A sum of squares for six Majorana fermions with eight couplings

The γᵢ are Hermitian, with γᵢγⱼ + γⱼγᵢ = 2δᵢⱼ, and act on 8 states, of both fermion parities. A string is a Hermitian product such as iγ₁γ₂, and squares to 1. Enclose the lowest eigenvalue E₀ of
  (a) H = 2iγ₄γ₅ − iγ₄γ₆ + γ₁γ₂γ₃γ₆ − γ₁γ₂γ₄γ₆ − γ₁γ₃γ₄γ₅ + 2γ₁γ₄γ₅γ₆ − 2γ₂γ₃γ₄γ₅ − 2γ₂γ₄γ₅γ₆
  (b) H = iγ₄γ₅ + 2iγ₄γ₆ + 2γ₁γ₂γ₃γ₆ + γ₁γ₂γ₄γ₆ + 3γ₁γ₃γ₄γ₅ + γ₁γ₄γ₅γ₆ − 3γ₂γ₃γ₄γ₅ − γ₂γ₄γ₅γ₆

Bounds are rounded outwards (lower ones down, upper ones up). Unless stated otherwise, percentages come from the rounded numbers as printed.

(a) Giving each term its own lowest eigenvalue, E₀ ≥ −12. The aim is to write the energy as a constant plus squares A†A, whose means cannot be negative. Take
  A₁ = 2γ₂γ₄γ₅γ₆ − iγ₂γ₅ − 2iγ₂γ₆
    A₁² = 9 − 4iγ₄γ₆ + 8iγ₄γ₅
  A₂ = 2 + γ₁γ₂γ₃γ₆ − γ₁γ₃γ₄γ₅ − 3γ₂γ₃γ₄γ₅ − γ₂γ₄γ₅γ₆
    A₂² = 16 + 6γ₁γ₂γ₃γ₆ − 6γ₁γ₃γ₄γ₅ − 12γ₂γ₃γ₄γ₅ − 6γ₂γ₄γ₅γ₆ + 6γ₁γ₄γ₅γ₆
  A₃ = γ₄ − γ₁γ₄γ₅ − γ₂γ₄γ₅ − 2γ₁γ₂γ₆
    A₃†A₃ = 7 − 4γ₁γ₂γ₄γ₆ − 4γ₂γ₄γ₅γ₆ + 4γ₁γ₄γ₅γ₆
Let W = 3A₁² + 2A₂² + 3A₃†A₃, and compare it with the energy term by term:
operator | coefficient in W | in 12H
iγ₄γ₅ | 3·8 = 24 | 24
iγ₄γ₆ | 3·(−4) = −12 | −12
γ₁γ₂γ₃γ₆ | 2·6 = 12 | 12
γ₁γ₂γ₄γ₆ | 3·(−4) = −12 | −12
γ₁γ₃γ₄γ₅ | 2·(−6) = −12 | −12
γ₁γ₄γ₅γ₆ | 2·6 + 3·4 = 24 | 24
γ₂γ₃γ₄γ₅ | 2·(−12) = −24 | −24
γ₂γ₄γ₅γ₆ | 2·(−6) + 3·(−4) = −24 | −24
1 | 3·9 + 2·16 + 3·7 = 80 | 0
So 12H = W − 80. As ⟨W⟩ ≥ 0, E₀ ≥ −20/3 ≥ −6.6667.

For an upper bound, start from the state with iγ₂γ₃ = 1, iγ₄γ₅ = iγ₁γ₆ = −1. With c = cos θ and s = sin θ, U = exp(iθG/2) has U†PU = cP + i·sPG if P anticommutes with G. Apply U in turn for
  G = iγ₁γ₂, c₁ = 4/5, s₁ = −3/5
  G = iγ₅γ₆, c₂ = 24/25, s₂ = −7/25
  G = γ₁γ₂γ₅γ₆, c₃ = 24/25, s₃ = −7/25
Only products of the fixed strings have nonzero means in the starting state, so ⟨iγ₄γ₅⟩ = −c₂c₃ = −576/625, ⟨iγ₄γ₆⟩ = −s₂c₃ = 168/625, ⟨γ₁γ₂γ₃γ₆⟩ = c₂c₃ = 576/625, ⟨γ₁γ₂γ₄γ₆⟩ = −c₂s₃ = 168/625, ⟨γ₁γ₃γ₄γ₅⟩ = −s₁c₂ = 72/125, ⟨γ₁γ₄γ₅γ₆⟩ = −c₁c₃ = −96/125, ⟨γ₂γ₃γ₄γ₅⟩ = c₁c₂ = 96/125, ⟨γ₂γ₄γ₅γ₆⟩ = −s₁c₃ = 72/125. This gives ⟨H⟩ = 2·(−576/625) − 168/625 + 576/625 − 168/625 − 72/125 + 2·(−96/125) − 2·(96/125) − 2·(72/125) = −6.2592.

Hence −6.6667 ≤ E₀ ≤ −6.2592, a gap of 6.5% of the trial energy's depth below the spectrum's mean (at 0). Numerically (uncertified) E₀ ≈ −6.2875, so the lower bound has 93% of the slack. Of the unrounded lower bound's slack in the ground state, in shares rounded to add up, the squares in turn hold 28%, 36%, 36%.

(b) Term by term, E₀ ≥ −14. Take
  A₁ = 8γ₁γ₃γ₄γ₅ + 5γ₂γ₄γ₅γ₆ − 3iγ₁γ₃ − 2iγ₁γ₂γ₃γ₄ − 3γ₂γ₃γ₅γ₆
    A₁†A₁ = 111 + 80γ₁γ₂γ₃γ₆ + 48iγ₄γ₅ + 32iγ₂γ₅ + 48γ₁γ₂γ₄γ₆ + 30iγ₁γ₂γ₃γ₄γ₅γ₆
  A₂ = 6 + 2γ₁γ₂γ₃γ₆ − 10γ₂γ₃γ₄γ₅ + 6γ₁γ₂ + 2γ₃γ₆ − iγ₁γ₅ + 4iγ₂γ₃γ₅γ₆
    A₂†A₂ = 197 + 8γ₁γ₂γ₃γ₆ − 120γ₂γ₃γ₄γ₅ + 4iγ₁γ₅ + 40γ₁γ₄γ₅γ₆ + 120γ₁γ₃γ₄γ₅ − 40γ₂γ₄γ₅γ₆ + 80iγ₄γ₆ − 28iγ₂γ₅
Let W = 5A₁†A₁ + 6A₂†A₂:
operator | in W | in 240H
iγ₄γ₅ | 5·48 = 240 | 240
iγ₄γ₆ | 6·80 = 480 | 480
γ₁γ₂γ₃γ₆ | 5·80 + 6·8 = 448 | 480
γ₁γ₂γ₄γ₆ | 5·48 = 240 | 240
γ₁γ₃γ₄γ₅ | 6·120 = 720 | 720
γ₁γ₄γ₅γ₆ | 6·40 = 240 | 240
γ₂γ₃γ₄γ₅ | 6·(−120) = −720 | −720
γ₂γ₄γ₅γ₆ | 6·(−40) = −240 | −240
iγ₂γ₅ | 5·32 + 6·(−28) = −8 | 0
iγ₁γ₂γ₃γ₄γ₅γ₆ | 5·30 = 150 | 0
iγ₁γ₅ | 6·4 = 24 | 0
1 | 5·111 + 6·197 = 1737 | 0
So 240H = W − 1737 + 32γ₁γ₂γ₃γ₆ + 8iγ₂γ₅ − 150iγ₁γ₂γ₃γ₄γ₅γ₆ − 24iγ₁γ₅. As ⟨W⟩ ≥ 0 and no string's mean exceeds 1 in size, E₀ ≥ (−1737 − 32 − 8 − 150 − 24)/240 = −1951/240 ≥ −8.1292.

For an upper bound, start from the state with iγ₁γ₃ = iγ₄γ₅ = −1, iγ₂γ₆ = 1. Apply U in turn for
  G = iγ₁γ₂, c₁ = 15/17, s₁ = −8/17
  G = γ₁γ₃γ₅γ₆, c₂ = 24/25, s₂ = 7/25
  G = iγ₃γ₄, c₃ = 24/25, s₃ = 7/25
Then ⟨iγ₄γ₅⟩ = ⟨γ₁γ₂γ₃γ₆⟩ = −c₂c₃ = −576/625, ⟨iγ₄γ₆⟩ = −c₁s₂c₃ = −504/2125, ⟨γ₁γ₂γ₄γ₆⟩ = −c₂s₃ = −168/625, ⟨γ₁γ₃γ₄γ₅⟩ = −c₁c₂ = −72/85, ⟨γ₁γ₄γ₅γ₆⟩ = −s₁c₂c₃ = 4608/10625, ⟨γ₂γ₃γ₄γ₅⟩ = −s₁ = 8/17, ⟨γ₂γ₄γ₅γ₆⟩ = c₁c₃ = 72/85. This gives ⟨H⟩ = −576/625 + 2·(−504/2125) + 2·(−576/625) − 168/625 + 3·(−72/85) + 4608/10625 − 3·(8/17) − 72/85 ≤ −7.8742.

Hence −8.1292 ≤ E₀ ≤ −7.8742, a gap of 3.2% of the trial energy's depth below the spectrum's mean (at 0). Numerically E₀ ≈ −7.9362, so the lower bound has 76% of the slack. The squares hold 13%, 15%, and the leftover terms 72%.